Casimir bounds for Cr₈ as a triply bridged double cubane

All 8 sites are Cr³⁺ (s = 3/2). H = Σ J Sᵢ·Sⱼ over 15 bonds (model values, cm⁻¹):
J = 10 on 2–3, 2–4, 3–4, 5–6, 5–7, 6–7
J = 6 on 1–2, 1–3, 1–4, 2–7, 3–6, 4–5, 5–8, 6–8, 7–8
Bound E₀, the lowest of its 65,536 energies, by splitting H into solvable pieces.

Bounds are rounded outwards (lower ones down, upper ones up). Gaps, the slack and its shares come from the printed numbers.

If H is a sum of pieces, E₀ is at least the sum of their lowest eigenvalues. S(A) sums the spins on the sites A, so S(A)² = Σ s(s+1) + 2Σ Sᵢ·Sⱼ. Two such spins of sizes a and b, coupled to c (written a ⊗ b → c), have S(A)·S(B) = [c(c+1) − a(a+1) − b(b+1)]/2. Images are under the 12 symmetries generated by (3 4)(5 6), (2 3)(6 7) and (1 8)(2 5)(3 6)(4 7).

Minimizing each bond, E₀ ≥ −9×6×(3/2)×(3/2 + 1) − 6×10×(3/2)×(3/2 + 1) = −427.5. That would need S₂·S(1,3,4,7) = −4×3.75 = −15, below its minimum −10.5.

A star is a site with some of its neighbours. A linear program shares the couplings among stars:
  3 S₂·S(1,3,4,7) ≥ −3×(3/2)×(6 + 1) = −31.5 [6 images]
  S₁·S(2,3,4) ≥ −(3/2)×(9/2 + 1) = −8.25; likewise S₈·S(5,6,7)
  2 S₂·S(1,3,4) ≥ −2×(3/2)×(9/2 + 1) = −16.5; likewise S₃·S(1,2,4), S₄·S(1,2,3), S₅·S(6,7,8), S₆·S(5,7,8) and S₇·S(5,6,8)
Pairs in several pieces get their full J: 3 + 2 + 1 = 6 on 1–2; 2×3 + 2×2 = 10 on 2–3; 2×3 = 6 on 2–7 (and pairs equivalent by symmetry). So E₀ ≥ −6×31.5 − 2×8.25 − 6×16.5 = −304.5. No weights do better: ⟨Sᵢ·Sⱼ⟩ = −2.75 on 1–2, 1–3, 1–4, 2–3, 2–4, 3–4, 5–6, 5–7, 5–8, 6–7, 6–8, 7–8; −2.25 on 2–7, 3–6, 4–5 obeys all such inequalities at this energy. But it makes S(1,2,3,4)² = 15 + 2×(−6×2.75) = −18, below its minimum 0.

Adding triangles and tetrahedra:
  3 S(1,2,3,4)² ≥ 0; likewise S(5,6,7,8)²
  2 S(2,3,4)² ≥ 2×(1/2)×(3/2) = 1.5; likewise S(5,6,7)²
  6 S₂·S₇ ≥ −6×(3/2)×(3/2 + 1) = −22.5; likewise S₃·S₆ and S₄·S₅
Pairs in several pieces get their full J: 6 + 4 = 10 on 2–3 (and pairs equivalent by symmetry). Subtract the squares' s(s+1) terms, 36×3.75 = 135. So E₀ ≥ 2×1.5 − 3×22.5 − 135 = −199.5. Bicliques such as S(1,2)·S(3,4) gain nothing.

S(A)², S(B)² and S(A)·S(B) commute, so mixed pieces are solvable too, bonded or not:
  3 S₂·S(1,3,4,7) + 0.575 S(1,3,4,7)² is least at 3/2 ⊗ 3 → 3/2: 3×(−6) + 0.575×12 = −11.1 [6 images]
  0.5 S₁·S(2,3,4) + 0.45 S(2,3,4)² is least at 3/2 ⊗ 1/2 → 1: 0.5×(−1.25) + 0.45×0.75 = −0.2875 [2 images]
  −S₁·S(5,6,7) + 0.55 S(5,6,7)² is least at 3/2 ⊗ 1/2 → 2: −0.75 + 0.55×0.75 = −0.3375 [2 images]
  −0.15 S₂·S(5,6,8) + 0.05 S(5,6,8)² is least at 3/2 ⊗ 3/2 → 3: −0.15×2.25 + 0.05×3.75 = −0.15 [6 images]
  −S₂·S(5,6) + 0.375 S(5,6)² is least at 3/2 ⊗ 2 → 7/2: −3 + 0.375×6 = −0.75 [6 images]
Pairs in several pieces get their full J: 3 + 2×1.15 + 0.5 + 2×0.1 = 6 on 1–2; 1.15 − 0.15 − 1 = 0 on 1–5; 2×3 + 1.15 + 1.1 + 0.9 + 0.75 + 0.1 = 10 on 2–3; 2×1.15 − 2×0.15 − 2×1 = 0 on 2–5; 2×3 = 6 on 2–7 (and pairs equivalent by symmetry). Subtract the squares' s(s+1) terms, 25.2×3.75 = 94.5. So E₀ ≥ −6×11.1 − 2×0.2875 − 2×0.3375 − 6×0.15 − 6×0.75 − 94.5 = −167.75.

Any state's mean energy bounds E₀ from above. A collinear state with 2, 3, 5, 8 down frustrates 1–4, 2–3, 5–8, 6–7 and gives −4×22.5 − 7×13.5 + 2×13.5 + 2×22.5 = −112.5. In a coupled state Sᵢ acts as gᵢS(A) (projection theorem), with g = 1 at first. Joining A to B adds the energy K times the product S(A)·S(B), where K = Σ J gᵢgⱼ over the bonds between them:
  Align S(1,7) to 3: g = 1/2.
  Align S(2,8) to 3: g = 1/2.
  Align S(3,5) to 3: g = 1/2.
  Align S(4,6) to 3: g = 1/2.
  S(3,5) with S(4,6), 3 ⊗ 3 → 0: product (0 − 12 − 12)/2 = −12, K = 2×10×(1/2)×(1/2) + 2×6×(1/2)×(1/2) = 8, energy −96.
  S(1,7) with S(2,8), 3 ⊗ 3 → 0: product (0 − 12 − 12)/2 = −12, K = 3×6×(1/2)×(1/2) = 4.5, energy −54.
So E₀ ≤ −96 − 54 = −150, with S = 0.

method | certified E₀ | relative gap to −159.23
15 bonds | ≥ −427.50 | 168%
+ 74 stars | ≥ −304.50 | 91%
+ 10 triangles and tetrahedra | ≥ −199.50 | 25%
+ 9 bicliques | ≥ −199.50 | 25%
22 pieces as above | ≥ −167.75 | 5.4%
best mixed pieces found (<0.1 s) | ≥ −167.36 | 5.1%
SDP, ⟨O†O⟩ ≥ 0 for O linear in the spins (6 moments, <0.1 s) | ≥ −193.51 | 22%
SDP, O quadratic (59 moments, 0.1 s) | ≥ −163.20 | 2.5%
collinear | ≤ −112.50 | 29%
coupled | ≤ −150.00 | 5.8%
matrix-product state (44 multiplets kept, S = 0, 0.8 s) | ≤ −159.23 | 0

Uncertified ⟨Sᵢ·Sⱼ⟩, averaged over images, in the matrix-product state (coupled state in brackets): −0.81 (−1.00) on 1–2, −1.31 (−1.00) on 2–3, −2.84 (−3.00) on 2–7. The last split's slack, −159.23 + 167.75 = 8.52, divides among its pieces by how far their means in that state (from unrounded correlations) exceed their minima:
piece | mean | minimum | share with images
−S₂·S(5,6) + 0.375 S(5,6)² | −0.076 | −0.75 | 47%
3 S₂·S(1,3,4,7) + 0.575 S(1,3,4,7)² | −10.69 | −11.1 | 29%
0.5 S₁·S(2,3,4) + 0.45 S(2,3,4)² | 0.30 | −0.2875 | 14%
−S₁·S(5,6,7) + 0.55 S(5,6,7)² | −0.03 | −0.3375 | 7%
−0.15 S₂·S(5,6,8) + 0.05 S(5,6,8)² | −0.111 | −0.15 | 3%